Five protons and five neutrons in the 0f7/2 shell with a delta force: bounds on the lowest T = 0 level

Five protons and five neutrons occupy one j = 7/2 orbit, a finite basis of 16 states, as in the simplest model of ⁵⁰Mn on a ⁴⁰Ca core. In MeV,
H = −2 n₀ − 1.57 n₁ − 0.48 n₂ − 0.74 n₃ − 0.23 n₄ − 0.7 n₅ − 0.12 n₆ − 1.22 n₇,
where n_J counts the pairs of angular momentum J = 0, …, 7 (isospin 1 for even J, 0 for odd). The pair energies are those of an attractive contact force whose spin-triplet strength is 1.5 times its singlet strength, scaled and rounded. Bound E, the lowest of the 90 levels with isospin T = 0 and any total spin I.

Bounds are rounded outwards (lower ones down, upper ones up), and the certificate's collected terms down. Gaps and percentages come from the printed numbers.

⟨H⟩ depends only on the mean n_J ≥ 0, so minimizing it under any conditions that every state obeys bounds E from below. There are 10·9/2 = 45 pairs, so E ≥ 45·(−2) = −90. Written as a sum over pairs, T² fixes Y = n₀ + n₂ + n₄ + n₆ at T(T + 1)/2 + 3·10·8/8 = 30. These sum rules give −83.55, at n₀ = 30 and n₁ = 15.

The square of the rank-k multipole operator (k = 1, …, 7) can't be negative. Recoupled into pairs, it is G_k = 10 + 2 Σ R_k(J) n_J ≥ 0, with R_k(J) = −8(−1)^J{7/2 7/2 J; 7/2 7/2 k} (a 6j symbol). The isovector one (k ≥ 1) is G′_k = 30 + 2 (Σ_(J even) − 3 Σ_(J odd)) R_k(J) n_J ≥ 0. The six holes form pairs too. In a channel of w = 2J + 1 (singlet) or 3(2J + 1) (triplet) states, reordering the operators counts h_J = n_J + w(1 − 2·10/16) ≥ 0 of them, so n₀ ≥ 3/4, n₁ ≥ 3/4, n₂ ≥ 15/4, n₃ ≥ 7/4, n₄ ≥ 27/4, n₅ ≥ 11/4, n₆ ≥ 39/4 and n₇ ≥ 15/4. The SO(5) quasi-spin Casimir gives n₀ = [(10 − v)(12 − v)/4 + t(t + 1)]/8 at seniority v and reduced isospin t. State counting allows (v, t) = (2, 0), (4, 1) and (6, 0), with n₀ = 5/2, 7/4 and 3/4, so n₀ ≤ 5/2.

Of these 23 inequalities the minimum violates 13. Each step imposes the violated one that raises the bound most. Only the closest runners-up are named, and bounds come from the unrounded minima.
1. Imposing n₀ ≤ 5/2 gives E ≥ −41.75, at n₀ = 5/2, n₁ = 15 and n₂ = 55/2. In its place, G′₇ (which was −100) would give −50.03, G₃ (which was −69) would give −51.44 and G₅ (which was −51) would give −57.90.
2. G₁ = 10 − (126 n₀ + 118 n₁ + 102 n₂ + 78 n₃ + 46 n₄ + 6 n₅ − 42 n₆ − 98 n₇)/63 is −67.6 there. Imposing G₁ ≥ 0 gives E ≥ −33.95, at n₀ = 5/2, n₂ = 245/12, n₆ = 85/12 and n₇ = 15. In its place, G₆ (which was −13) would give −35.23, G′₇ (which was −71) would give −36.29 and n₆ ≥ 39/4 would give −38.24.
3. Imposing n₅ ≥ 11/4 gives E ≥ −31.81, at n₀ = 5/2, n₂ ≈ 18.43, n₅ = 11/4, n₆ = 653/72 and n₇ = 49/4. In its place, n₃ ≥ 7/4 would give −32.34.
4. Imposing n₃ ≥ 7/4 gives E ≥ −30.20, at n₀ = 5/2, n₂ = 391/24, n₃ = 7/4, n₅ = 11/4, n₆ = 269/24 and n₇ = 21/2. In its place, G₇ (which was −12) would give −31.03.
5. Imposing n₄ ≥ 27/4 gives E ≥ −29.46, at n₀ = 5/2, n₂ = 73/6, n₃ = 7/4, n₄ = 27/4, n₅ = 11/4, n₆ = 103/12 and n₇ = 21/2. In its place, G₇ (which was −9.4) would give −29.59.
6. G′₁ = 30 − (126 n₀ − 354 n₁ + 102 n₂ − 234 n₃ + 46 n₄ − 18 n₅ − 42 n₆ + 294 n₇)/63 is −35.6 there. Imposing G′₁ ≥ 0 gives E ≥ −28.96, at n₀ = 5/2, n₁ = 187/72, n₂ = 397/48, n₃ = 7/4, n₄ = 27/4, n₅ = 11/4, n₆ = 599/48 and n₇ = 569/72. In its place, G₇ (which was −6.5) would give −29.04.
7. G₃ = 10 − (462 n₀ + 286 n₁ + 22 n₂ − 186 n₃ − 202 n₄ + 6 n₅ + 238 n₆ − 98 n₇)/231 is −1.27 there. Imposing G₃ ≥ 0 gives E ≥ −28.86, at n₀ = 5/2, n₁ = 187/72, n₂ ≈ 7.690, n₃ = 7/4, n₄ ≈ 7.701, n₅ = 11/4, n₆ ≈ 12.109 and n₇ = 569/72.
Now all 23 hold, and n₄ ≥ 27/4 is no longer tight. For a certificate, subtract the conditions with rounded multipliers, collect terms, and give all 45 pairs the lowest coefficient:
H ≥ H − 1.29 (5/2 − n₀) − 0.159 G₁ − 0.6596 h₅ − 0.622 h₃ − 0.03229 G′₁ − 0.0825 G₃ − 1.189 (Y − 30)
≥ 31.9637 − 1.3515 n₀ − 1.3515 n₁ − 1.3515 n₂ − 1.3516 n₃ − 1.3515 n₄ − 1.3516 n₅ − 1.3516 n₆ − 1.3517 n₇
≥ 31.9637 − 45·1.3517 ≥ −28.87. The unrounded certificate, which isn't printed, proves the stronger −28.86.
Leaving out one group at a time, the linear program falls to −30.07 without seniority, to −29.33 without the odd-rank G_k, to −29.29 without the hole pairs and to −29.03 without the G′_k, and can spare the even-rank G_k.

Trial states in this sector bound E from above. The best T = 0 vector in 256 determinants (70 ms), with n_J ≈ 2.30, 2.26, 5.55, 2.72, 9.00, 3.93, 13.15, 6.10, gives E ≤ −26.66. The best vector's excess of 2.21 MeV over −28.87 comes from the certificate's terms (multiplier times value in the unrounded state), led by 0.6596·1.18 for h₅ (35%), 0.622·0.966 for h₃ (27%), 0.03229·14.0 for G′₁ (20%), 1.29·0.196 for (5/2 − n₀) (11%) and 0.0825·1.06 for G₃ (4%). The other 3% is rounding and smaller terms.

For O of the form a†a†a† (T1) or a†a†a (T2), the three-body terms of O†O + OO† ≥ 0 cancel, which leaves 37 matrix conditions on the n_J, of size ≤ 8. Step 7 violates 17, above all T2 at rank 1/2 and isospin 1/2. That one implies −101 n₀ − 105 n₁ − 5 n₂ + 146 n₃ + 112 n₄ − 25 n₅ − 75 n₆ + 39 n₇ ≥ 0, where step 7 has −114, and this cut alone gives −28.77. With all 37, a minimum (uncertified) has n_J ≈ 2.50, 2.40, 6.45, 2.05, 8.82, 3.42, 12.22, 7.13.
conditions | E ≥ | gap | time
sum rules | −83.55 | 1835% | <1 ms
linear program | −28.86 | 71% | 2 ms
+ T1 | −28.53 | 60% | 30 ms
+ T2 | −27.97 | 42% | 60 ms
Gaps to the upper bound are shares of the 3.10 MeV of binding below −23.56, the mean energy of all T = 0 states. So −27.97 ≤ E ≤ −26.66 MeV, with the lower bound from the T2 row, whose own certificate isn't printed.

Adding ⟨H⟩ ≤ −26.66 and extremizing each n_J encloses its mean in the true lowest state.
J | linear program | + T1, T2
0 | 0.92 to 2.50 | 1.55 to 2.50
1 | 0.75 to 3.73 | 1.07 to 2.89
2 | 3.75 to 10.11 | 4.57 to 8.42
3 | 1.75 to 4.62 | 1.75 to 4.35
4 | 6.75 to 13.43 | 7.46 to 11.52
5 | 2.75 to 5.90 | 2.75 to 5.48
6 | 9.75 to 15.46 | 10.97 to 13.97
7 | 5.22 to 8.60 | 5.64 to 7.51
An average state of this isospin has n₀ = 15/14, so the lowest one has at least 1.4 times as many J = 0 pairs.